Closed-form bounds for a benzenoid C₃₃H₁₉ radical of eight rings in the Hubbard model

The molecule is C₃₃H₁₉, with the SMILES [CH]1C=CC=C2C=C3C(=CC=C4C=C5C=C6C(=CC7=CC=CC8=CC=CC6=C87)C=C5C=C43)C=C12. Its 33 carbons, numbered in that order, have one π orbital each, and the 40 bonds are 1–2–…–27, 28–29–30–31, 32–33, 1–33, 5–33, 7–31, 8–32, 11–31, 13–29, 15–26, 16–28, 18–27 and 22–27. The Hamiltonian is H = −t Σ hᵢⱼ + U Σ nᵢ↑nᵢ↓, where hᵢⱼ = Σσ (c†ᵢσ cⱼσ + h.c.) hops along a bond. Here t = 1 and U = 12, so energies are in units of t.

We bracket E₀, the lowest energy of this finite lattice model with 33 π electrons, from the bond graph and its spectrum. Working figures are rounded, while bounds come from interval arithmetic.

Bounds are rounded outwards (lower ones down, upper ones up), and working figures to the nearest. Gaps and percentages come from the printed bounds.

The graph is bipartite, with the 17 atoms 1, 3, 5, 7, 9, 11, 13, 15, 17, 19, 21, 23, 25, 27, 28, 30 and 32 on one sublattice and 16 on the other, so by Lieb's theorem the ground state has spin 1/2. Its adjacency matrix A has one zero eigenvalue, and the others are ±x, where y = x² solves y¹⁶ − 40y¹⁵ + 719y¹⁴ − … + 3500 = 0. So x = 2.5697, 2.4744, 2.2625, 2.0357, 1.7598, 1.7453, 1.5173, 1.4444, 1.3162, 1.1734, 1.1053, 1 (twice), 0.8569, 0.4888 and 0.4198. Dropping the repulsion gives E₀ ≥ −2Σx ≥ −46.339.

Langer and Mattis's bound splits H − 99 by spin, into two copies of Tσ + 3Σsᵢ(nᵢσ − ½), where Tσ is one spin's hopping and sᵢ = 2nᵢ,−σ − 1 = ±1 is conserved. With s the diagonal matrix of those signs, each is at least −½tr√(A² + 9 − 3(As + sA)). Changing sign on one sublattice reverses only the last term, so by concavity it can be dropped:
E₀ ≥ 99 − tr√(A² + 9) ≈ 99 − 2(3.9501 + 3.8888 + 3.7575 + 3.6255 + 3.4781 + 3.4707 + 3.3619 + 3.3296 + 3.2760 + 3.2213 + 3.1971 + 2×3.1623 + 3.1200 + 3.0396 + 3.0292) − 3 = −12.1400, and the certified bound is E₀ ≥ −12.140.

Counting closed walks avoids the eigenvalues. From tr A² = 80, Jensen's inequality gives E₀ ≥ 99 − 33√(80/33 + 9) ≥ −12.540. The graph has 40 bonds, 61 two-bond paths, 92 three-bond paths, 14 three-armed stars and eight 6-cycles, so tr A⁴ = 2×40 + 4×61 = 324 and tr A⁶ = 2×40 + 12×61 + 6×92 + 12×14 + 12×8 = 1628. The Gauss rule with these moments of y = x² has nodes at the roots of 1073y² − 6951y + 6316, 1.093 and 5.385, with weights 22.765 and 10.235. It can only overestimate √(y + 9), whose fourth derivative is negative, so E₀ ≥ −12.143, which recovers 99% of the 0.400 that Jensen lost.

For upper bounds, let the two spins fill the negative levels of −A with opposite staggered potentials ±Δ. At Δ = 5.8, with ω = √(x² + Δ²), each eigenvalue ±x contributes −x²/ω to the hopping energy and Δ/ω to the total staggered moment.

x | eigenvalues | ω | x²/ω | Δ/ω
2.5697 | 2 | 6.3438 | 1.0409 | 0.9143
2.4744 | 2 | 6.3058 | 0.9710 | 0.9198
2.2625 | 2 | 6.2257 | 0.8222 | 0.9316
2.0357 | 2 | 6.1469 | 0.6742 | 0.9436
1.7598 | 2 | 6.0611 | 0.5109 | 0.9569
1.7453 | 2 | 6.0569 | 0.5029 | 0.9576
1.5173 | 2 | 5.9952 | 0.3840 | 0.9674
1.4444 | 2 | 5.9771 | 0.3490 | 0.9704
1.3162 | 2 | 5.9475 | 0.2913 | 0.9752
1.1734 | 2 | 5.9175 | 0.2327 | 0.9801
1.1053 | 2 | 5.9044 | 0.2069 | 0.9823
1.0000 | 4 | 5.8856 | 0.1699 | 0.9855
0.8569 | 2 | 5.8630 | 0.1252 | 0.9893
0.4888 | 2 | 5.8206 | 0.0410 | 0.9965
0.4198 | 2 | 5.8152 | 0.0303 | 0.9974
0.0000 | 1 | 5.8000 | 0.0000 | 1.0000

The hopping energy is −13.0446, and the moment per atom is m = 0.96687. Each atom's double occupancy is (1 − mᵢ²)/4, and uneven moments only lower the total, so this spin-density wave's repulsion is at most 99(1 − m²) ≈ 6.4511, and E₀ ≤ −6.593. A self-consistent unrestricted determinant reaches −6.597.

A product of singlets puts the six-electron ground state on the hexagons {1, 2, 3, 4, 5, 33}, {11, 12, 13, 29, 30, 31} and {18, 19, 20, 21, 22, 27} (at most −1.3998 each) and the two-electron one on 6–7, 8–32, 9–10, 14–15, 16–28, 23–24 and 25–26 (6 − √40 = −0.3246 each), and leaves one electron on atom 17. The other 15 bonds average to zero, so E₀ ≤ −6.471.

With the unrestricted determinant, −12.140 ≤ E₀ ≤ −6.597, a gap of 84% of that state's binding energy from separate atoms. Redoing the closed-form constructions at other U gives:

U | E₀ ≥ | ≤ spin-density wave | ≤ product of singlets | gap to the best of these
0.5 | −42.561 | −42.217 | −34.184 | 0.81%
1 | −39.210 | −38.097 | −30.734 | 2.9%
2 | −33.607 | −29.941 | −24.880 | 12%
4 | −25.611 | −18.288 | −16.805 | 40%
8 | −16.712 | −9.758 | −9.449 | 71%
16 | −9.450 | −4.968 | −4.904 | 90%